Vibrational levels v = 0 to 3 of ³¹P⁸¹Br

The ³Σ⁻ state of ³¹P⁸¹Br, not rotating and with electron spin ignored, is modelled in cm⁻¹ on the whole line by

H = −1.693 d²/dx² + V, V = 26720y² + 200y³ + 1900y⁴ − 500y⁵, y = 1 − e⁻ˣ < 1.

Here x = 1.5(r − 2.195) for a bond length r in Å, and the reduced mass 22.4 u gives the kinetic coefficient K = 1.693. V was fitted to CCSD(T)/def2-TZVPP energies from 1.98 to 2.52 Å (rms error 1 cm⁻¹ about its unrounded minimum) and made to keep a single well outside that range; the rounded numbers define H.

Enclose the eigenvalues E₀ < … < E₃. Could a single Morse curve have these 4 levels? All claims are about this model, not about experiment.

Bounds, including derived ones and any figure marked "at least", are rounded outwards (lower ones down, upper ones up). Unless stated otherwise, widths and differences come from the printed numbers.

A lower bound on E₃ from a trial function needs one on E₄ first. The Morse curve M = 26900y² − 7 lies under V, since V − M ≈ 7 − 180y² + 200y³ + 1900y⁴ − 500y⁵ is never negative for y ≤ 1 (Sturm's theorem). Its levels, 426.81(v + ½) − 1.693(v + ½)² − 7, are lower bounds by the min–max principle: E₀ ≥ 205.9, E₁ ≥ 629.4, E₂ ≥ 1049.4, E₃ ≥ 1466.0 and E₄ ≥ 1879.3.

As trial functions take φ_v = exp(−(125.413 − v)x − 125.9e⁻ˣ) L_v^(250.826 − 2v)(251.8e⁻ˣ), with L a Laguerre polynomial. They are the eigenfunctions of a Morse curve close to 26835(y + 0.000103)², and their mean energies ε and variances σ² are rational. Kato's inequalities, ε − σ²/(β − ε) ≤ E_v ≤ ε + σ²/(ε − α) for E_(v−1) ≤ α < ε < β ≤ E_(v+1), pass each level's best bound so far to its neighbour. Going down, the first step is 1470.521045 − 1.1584/(1879.3 − 1470.521045) for E₃. Going up from E₀ ≤ 212.36015, the first step is 634.748198 + 0.3737/422.388048 for E₁.

v | ε | σ² | lower | upper
0 | 212.360143 | 0.2384 | 212.35957 | 212.36015
1 | 634.748198 | 0.3737 | 634.74730 | 634.74909
2 | 1054.137411 | 0.54937 | 1054.13609 | 1054.13873
3 | 1470.521045 | 1.1584 | 1470.51821 | 1470.52383

Lehmann's method uses all functions at once: if (H − λ)(H − 1879.3) is negative on a j-dimensional space, at least j levels lie between λ and 1879.3, and as at most 4 lie below that, E_(4−j) > λ. Take exp(−(122.413 + k)x − 125.9e⁻ˣ) for k = 0, …, N − 1, which span φ₀ to φ₃ at N = 4. With Ritz values from above, the widths, in parts per million of the fundamental (422.4 cm⁻¹), are as follows. The first row is the table above, and the others are taken before rounding. Only the first row's time includes optimizing the exponents.

functions | E₀ | E₁ | E₂ | E₃ | time
one each | 1.4 | 4.2 | 6.3 | 13 | 400 ms
N = 4 | 0.015 | 0.33 | 1.1 | 5.9 | 6 ms
N = 8 | <0.001 | <0.001 | <0.001 | 0.082 | 9 ms
N = 12 | <0.001 | <0.001 | <0.001 | <0.001 | 10 ms

Combining the same 4 functions divides the width by 93 for E₀, and by 2.2 for E₃. To these digits no ε falls below its level, though only that of φ₀ is an upper bound in general. The best of these enclosures for ³¹P⁸¹Br, rounded outwards, are:

v | E_v | E_v − 2E_(v−1) + E_(v−2)
0 | [212.35980, 212.35981] | –
1 | [634.74802, 634.74803] | –
2 | [1054.13737, 1054.13738] | [−2.99889, −2.99885]
3 | [1470.52024, 1470.52025] | [−3.00650, −3.00646]

A Morse spectrum has equal second differences, so these levels are not one. Extrapolating it from the lowest three gives 3E₂ − 3E₁ + E₀ for v = 3. That lies in [1470.52782, 1470.52789], and is too high by at least 0.0075 cm⁻¹.

Gaps and ratios use the printed bounds unless stated. Intermediate decimals and uncertified values are each rounded from full precision.